Anticommutation bounds for the Kitaev–Γ model on a ring of 14

With Pauli matrices X, Y, Z on 14 sites, H is the sum of
−3XᵢXⱼ − YᵢZⱼ − ZᵢYⱼ on i–j = 1–2, 4–5, 6–7, 11–12, 13–14
−3YᵢYⱼ − XᵢZⱼ − ZᵢXⱼ on i–j = 3–4, 5–6, 8–9, 10–11, 12–13
−3ZᵢZⱼ − XᵢYⱼ − YᵢXⱼ on i–j = 1–14, 2–3, 7–8, 9–10
Bound its lowest eigenvalue E₀.

Bounds, including those on the stars' eigenvalues, are rounded outwards (lower ones down, upper ones up). Percentages come from the printed bounds.

The 42 terms alone give E₀ ≥ −14×3 − 28×1 = −70. If strings P anticommute in pairs, (Σ cP)² = Σ c². Split H into such groups, and add up their minima:
  −3X₁X₂ − 3Z₂Z₃ ≥ −√18
  −Y₁Z₂ − Y₂X₃ ≥ −√2
  −Z₁Y₂ − X₁Y₁₄ ≥ −√2
  −3X₄X₅ − 3Y₃Y₄ ≥ −√18
  −Y₄Z₅ − X₅Z₆ ≥ −√2
  −Z₄Y₅ − Z₃X₄ ≥ −√2
  −3X₆X₇ − 3Y₅Y₆ ≥ −√18
  −Y₆Z₇ − Z₅X₆ ≥ −√2
  −Z₆Y₇ − X₇Y₈ ≥ −√2
  −3X₁₁X₁₂ − 3Y₁₂Y₁₃ ≥ −√18
  −Y₁₁Z₁₂ − X₁₀Z₁₁ ≥ −√2
  −Z₁₁Y₁₂ − Z₁₂X₁₃ ≥ −√2
  −3X₁₃X₁₄ − 3Z₁Z₁₄ ≥ −√18
  −Y₁₃Z₁₄ − X₁₂Z₁₃ ≥ −√2
  −Z₁₃Y₁₄ − Y₁X₁₄ ≥ −√2
  −X₃Z₄ − X₂Y₃ ≥ −√2
  −3Y₈Y₉ − 3Z₇Z₈ ≥ −√18
  −X₈Z₉ − Y₉X₁₀ ≥ −√2
  −Z₈X₉ − Y₇X₈ ≥ −√2
  −3Y₁₀Y₁₁ − 3Z₉Z₁₀ ≥ −√18
  −Z₁₀X₁₁ − X₉Y₁₀ ≥ −√2
So E₀ ≥ −7×√18 − 14×√2 ≥ −49.498.

Or split H into stars, each with half of each of one site's bonds. Their lowest eigenvalues are at least −3.373 for {1…14}, so E₀ ≥ −47.222.

From above, take a stabilizer state with X₄X₅ = Y₄Z₅ = X₆X₇ = Y₆Z₇ = Y₈Y₉ = X₈Z₉ = Y₁₀Y₁₁ = X₁₀Z₁₁ = Y₁₂Y₁₃ = X₁₂Z₁₃ = Z₁Z₁₄ = X₁Y₁₄ = Z₂Z₃ = X₂Y₃ = +1. Then Z₄Y₅ = X₄X₅·Y₄Z₅ = +1, Z₆Y₇ = X₆X₇·Y₆Z₇ = +1, Z₈X₉ = Y₈Y₉·X₈Z₉ = +1, Z₁₀X₁₁ = Y₁₀Y₁₁·X₁₀Z₁₁ = +1, Z₁₂X₁₃ = Y₁₂Y₁₃·X₁₂Z₁₃ = +1, Y₁X₁₄ = Z₁Z₁₄·X₁Y₁₄ = +1 and Y₂X₃ = Z₂Z₃·X₂Y₃ = +1. The other 21 terms average 0, as each anticommutes with one of these (X₁X₂ with Z₁Z₁₄, Y₁Z₂ with Z₁Z₁₄, Z₁Y₂ with X₁Y₁₄, X₁₁X₁₂ with Y₁₀Y₁₁, Y₁₁Z₁₂ with X₁₀Z₁₁, Z₁₁Y₁₂ with Y₁₀Y₁₁, X₁₃X₁₄ with Y₁₂Y₁₃, Y₁₃Z₁₄ with X₁₂Z₁₃, …). So E₀ ≤ −7×3 − 14×1 = −35.

A Lanczos vector on 16,384 states certifies E₀ ≤ −41.89522. Relative to that upper bound, the groups are 18% off, the stars 13% and the stabilizer state 16%. A moment bound minimizes ⟨H⟩ requiring only ⟨O†O⟩ ≥ 0, for O in the span of 1 and:
  the 42 single Paulis (819 moments after symmetry, 0.3 s): E₀ ≥ −69.531, 66% off
  the 42 terms, knowing only which anticommute (Lovász): E₀ ≥ −49.498, 18% off
  the terms, with their true products (777 moments, 0.3 s): E₀ ≥ −46.631, 11% off

Uncertified means of each type of term:
term | Lovász | last relaxation | a ground state
XX | 0.707 | 0.671 | 0.617
YZ | 0.707 | 0.668 | 0.592
ZY | 0.707 | 0.656 | 0.549
YY | 0.707 | 0.671 | 0.617
XZ | 0.707 | 0.656 | 0.549
ZX | 0.707 | 0.668 | 0.592
ZZ | 0.707 | 0.665 | 0.618
XY | 0.707 | 0.666 | 0.596
YX | 0.707 | 0.655 | 0.546